Hydrogen in a spherical cavity with a screening cloud: hypervirial bounds

In atomic units, H = −½∇² − 1/r + 0.75 − 0.0625r² acts in the 3D continuum region r < 2, with ψ = 0 at r = 2. The terms after the first two are the potential of a uniform cloud of charge −1 that fills the ball. Use moments of the density to locate E, the second level with ℓ = 1, and its force on the wall at r = R = 2, meaning −∂E/∂R at fixed potential. Levels are counted within that sector.

Bounds, including intermediate ones, are rounded outwards (lower ones down, upper ones up). Gaps come from the printed numbers.

With r = 2x and e = 8E, u = r × (radial function) obeys −u″ + Qu = eu, where Q = 2/x² − 4/x + 6 − 2x². Let ∫u² dx = 1 and w = u′(1)². For g(0) = 0, the commutator with g∂ + ∂g gives ⟨Dg⟩ = g(1)w, where Dg = ½g‴ + 2(e − Q)g′ − Q′g. So
  g = x: w = 2e + 4⟨1/x⟩ − 12 + 8⟨x²⟩
  g = x²: w = 4e⟨x⟩ − 4⟨1/x⟩ + 12 − 24⟨x⟩ + 12⟨x³⟩
  g = x³: w = 6e⟨x²⟩ − 5 + 20⟨x⟩ − 36⟨x²⟩ + 16⟨x⁴⟩
  g = x⁴: w = 8e⟨x³⟩ + 28⟨x²⟩ − 48⟨x³⟩ + 20⟨x⁵⟩
  g = x⁵: w = 10e⟨x⁴⟩ + 14⟨x²⟩ + 36⟨x³⟩ − 60⟨x⁴⟩ + 24⟨x⁶⟩
  g = x⁶: w = 12e⟨x⁵⟩ + 40⟨x³⟩ + 44⟨x⁴⟩ − 72⟨x⁵⟩ + 28⟨x⁷⟩
  g = x⁷: w = 14e⟨x⁶⟩ + 81⟨x⁴⟩ + 52⟨x⁵⟩ − 84⟨x⁶⟩ + 32⟨x⁸⟩
  g = x⁸: w = 16e⟨x⁷⟩ + 140⟨x⁵⟩ + 60⟨x⁶⟩ − 96⟨x⁷⟩ + 36⟨x⁹⟩
If Dg > 0 inside and g(1) ≤ 0, the two sides have opposite signs, so no level has that e. Dg is linear in e, so checking two energies excludes all between. The windows below are placed knowing the levels, from local-energy bounds.

g = x + x² − 49x³ + 566x⁵ − 1222x⁶ + 978x⁷ − 275x⁸ has g(1) = 0 and
  x·Dg = e(2x + 4x² − 294x³ + 5660x⁵ − 14664x⁶ + 13692x⁷ − 4400x⁸) + 245x − 1004x² + 9696x³ − 28492x⁴ − 9294x⁵ + 100340x⁶ − 85068x⁷ − 7816x⁸ + 31296x⁹ − 9900x¹⁰.
At e = 27 that is 299x − 896x² + 1758x³ − 28492x⁴ + 143526x⁵ − 295588x⁶ + 284616x⁷ − 126616x⁸ + 31296x⁹ − 9900x¹⁰, which stays above 2.9x on 0 < x < 1, coming closest near x = 1.
At e = 35 that is 315x − 864x² − 594x³ − 28492x⁴ + 188806x⁵ − 412900x⁶ + 394152x⁷ − 161816x⁸ + 31296x⁹ − 9900x¹⁰, which stays above 2.3x on 0 < x < 1, coming closest near x = 0.79.
This excludes 27 ≤ e ≤ 35.

g = x − 10x² + 117x³ − 694x⁴ + 1870x⁵ − 2477x⁶ + 1587x⁷ − 394x⁸ has g(1) = 0 and
  x·Dg = e(2x − 40x² + 702x³ − 5552x⁴ + 18700x⁵ − 29724x⁶ + 22218x⁷ − 6304x⁸) + 44 − 717x + 2580x² + 2544x³ + 1432x⁴ − 90769x⁵ + 191828x⁶ − 112068x⁷ − 31532x⁸ + 50784x⁹ − 14184x¹⁰.
At e = 39 that is 44 − 639x + 1020x² + 29922x³ − 215096x⁴ + 638531x⁵ − 967408x⁶ + 754434x⁷ − 277388x⁸ + 50784x⁹ − 14184x¹⁰, which stays above 1.5 on 0 < x < 1, coming closest near x = 0.76.
At e = 41 that is 44 − 635x + 940x² + 31326x³ − 226200x⁴ + 675931x⁵ − 1026856x⁶ + 798870x⁷ − 289996x⁸ + 50784x⁹ − 14184x¹⁰, which stays above 0.12 on 0 < x < 1, coming closest near x = 0.37.
This excludes 39 ≤ e ≤ 41.

Local-energy bounds show that the second level is the only one between e = 41 and 84, with the next Δ ≈ 57.9 higher. For each degree of g, linear programs extend chains of excluded windows inwards from those two values until the steps become small, each aimed part of the way to the known level and checked exactly. On what is left, any g with g(1) = 1 puts w between the extremes of Dg.
degree | new windows | e ≥ | e ≤ | gap/Δ | w ≥ | w ≤ | seconds
4 | 0 | 41 | 84 | 0.74 | – | – | 0.05
6 | 0 | 41 | 84 | 0.74 | – | – | 0.07
8 | 1 | 41 | 84 | 0.74 | – | – | 0.1
10 | 6 | 52 | 84 | 0.55 | – | – | 0.3
12 | 17 | 54.7 | 56.4 | 0.029 | 109.9 | 113.2 | 0.7
14 | 12 | 55.40 | 55.55 | 0.0026 | 111.23 | 111.52 | 0.7
16 | 12 | 55.4559 | 55.4645 | 1.5e-4 | 111.333 | 111.351 | 0.9
The best of these give 6.9319 ≤ E ≤ 6.9331, and the force w/(2R³) = w/16 lies between 6.9583 and 6.9595.

The eigenfunction has e ≈ 55.46, ⟨1/x⟩ ≈ 2.4141, ⟨x⟩ ≈ 0.53582 and ⟨x²⟩ ≈ 0.34562 (uncertified), so the first relation reads w ≈ 110.92 + 9.66 − 12.00 + 2.76 ≈ 111.